An electron around a charged core in a ring with a Robin wall: local-energy bounds

In effective atomic units, H = −½∇² − 1/r acts in the 2D continuum region 3 < r < 12, with ∂ψ/∂r = 0.25ψ at r = 3 and ψ = 0 at r = 12. States go as e^(imφ). Bound E, the lowest level with m = −1, from both sides. Levels are counted within that sector.

Bounds, including intermediate ones, are rounded outwards (lower ones down, upper ones up). Gaps and shortfalls come from the printed numbers.

Since −1/r ≥ −1/3, and the lowest level without it is at least 0.05088, E ≥ −0.2825.

Put r = 3 + 9x and write the radial function as f(x). On 0 < x < 1,
  Hf = [−(1 + 6x + 9x²)f″ − (3 + 9x)f′ − (45 + 162x)f]/(162 + 972x + 1458x²).
The boundary conditions are f′(0) = (9/4)f(0) and f(1) = 0. If f > 0 inside, E lies between the extremes of the local energy e = Hf/f (Barta). For e to stay finite, f needs f″(1) = −(3/4)f′(1).

For f = a₀ + a₁x + a₂x² + a₃x³ that means 9a₀ − 4a₁ = 0, a₀ + a₁ + a₂ + a₃ = 0 and 3a₁ + 14a₂ + 33a₃ = 0, so f = 76 + 171x − 402x² + 155x³ = (1 − x)(76 + 247x − 155x²). Then e = (−1043 − 6123x − 6828x² + 8370x³)/(4104 + 37962x + 108594x² + 69822x³ − 75330x⁴), which is least at x = 0 and greatest at x = 1, so −0.255 ≤ E ≤ −0.038.

Degree 4 allows:
  f = (1 − x)(8 + 26x − 49x² + 23x³) = 8 + 18x − 75x² + 72x³ − 23x⁴,
  f′ = 18 − 150x + 216x² − 92x³,
  f″ = −150 + 432x − 276x²,
  (162 + 972x + 1458x²)·Hf = −264 − 1350x + 195x² + 5010x³ − 7317x⁴ + 3726x⁵,
  e = (−88 − 538x − 473x² + 1197x³ − 1242x⁴)/(432 + 3996x + 9666x² − 1998x³ − 16362x⁴ + 11178x⁵).
Expand both polynomials in x^j(1 − x)^(5 − j):
j | numerator | denominator | ratio
0 | −88 | 432 | −0.204
1 | −978 | 6156 | −0.159
2 | −3505 | 29970 | −0.117
3 | −4330 | 55296 | −0.078
4 | −2859 | 26784 | −0.107
5 | −1144 | 6912 | −0.166
The denominators are positive, so f has no other zero and e is a weighted mean of the ratios. Rows 0 and 3 prove −0.204 ≤ E ≤ −0.078.

Degree 6 does better:
  f = (1 − x)(12 + 39x − 144x² + 183x³ − 107x⁴ + 25x⁵) = 12 + 27x − 183x² + 327x³ − 290x⁴ + 132x⁵ − 25x⁶,
  f′ = 27 − 366x + 981x² − 1160x³ + 660x⁴ − 150x⁵,
  f″ = −366 + 1962x − 3480x² + 2640x³ − 750x⁴,
  (162 + 972x + 1458x²)·Hf = −255 − 2070x − 786x² + 10164x³ − 15234x⁴ + 16290x⁵ − 12159x⁶ + 4050x⁷,
  e = (−85 − 775x − 1037x² + 2351x³ − 2727x⁴ + 2703x⁵ − 1350x⁶)/(648 + 5994x + 10692x² − 17820x³ − 16470x⁴ + 55620x⁵ − 43902x⁶ + 12150x⁷).
Expand both polynomials in x^j(1 − x)^(7 − j):
j | numerator | denominator | ratio
0 | −85 | 648 | −0.1312
1 | −1370 | 10530 | −0.1301
2 | −7472 | 60264 | −0.1240
3 | −17434 | 148230 | −0.1176
4 | −22168 | 161730 | −0.1371
5 | −15152 | 109728 | −0.1381
6 | −5151 | 40608 | −0.1268
7 | −920 | 6912 | −0.1331
Rows 5 and 3 prove −0.1381 ≤ E ≤ −0.1176. Subdivision sharpens that to −0.1332 ≤ E ≤ −0.1252, with e least at x = 1.

The next level in the sector is Δ ≈ 0.153 higher. Polynomials fitted to flatten e about a numerical solution's energy, checked exactly, give:
degree | lower | upper | gap/Δ | seconds
5 | −0.154 | −0.113 | 0.27 | 0.006
7 | −0.1285 | −0.1265 | 0.013 | 0.008
9 | −0.12771 | −0.12738 | 0.0022 | 0.01
11 | −0.127554 | −0.127538 | 1.0e-4 | 0.02
14 | −0.12754629 | −0.12754567 | 4.1e-6 | 0.03
17 | −0.127546008 | −0.127545948 | 3.9e-7 | 0.03

At E ≈ −0.1275 the eigenfunction's series begins 1 + 2.25x − 15.5x² + 27.8x³ − 17.7x⁴ − 21.6x⁵, and f/12 begins 1 + 2.25x − 15.3x² + 27.3x³ − 24.2x⁴ + 11x⁵. The printed f of degree 6 has ⟨r⟩ ≈ 5.515, against 5.536 for the eigenfunction (both uncertified). Its bounds are 0.052 Δ apart, while its mean energy is only 8.8e-5 Δ above E (from unrounded values). The comparison bound falls short of the best upper bound by 1.0 Δ (potential's minimum).

The sector's lowest level of H + g/r is concave in g, with slope ⟨1/r⟩. Local-energy bounds put it above −0.1255812 at g = 0.01, above −0.1295143 at g = −0.01 and below −0.1275459 at g = 0. The two chords give 0.19647 ≤ ⟨1/r⟩ ≤ 0.19684.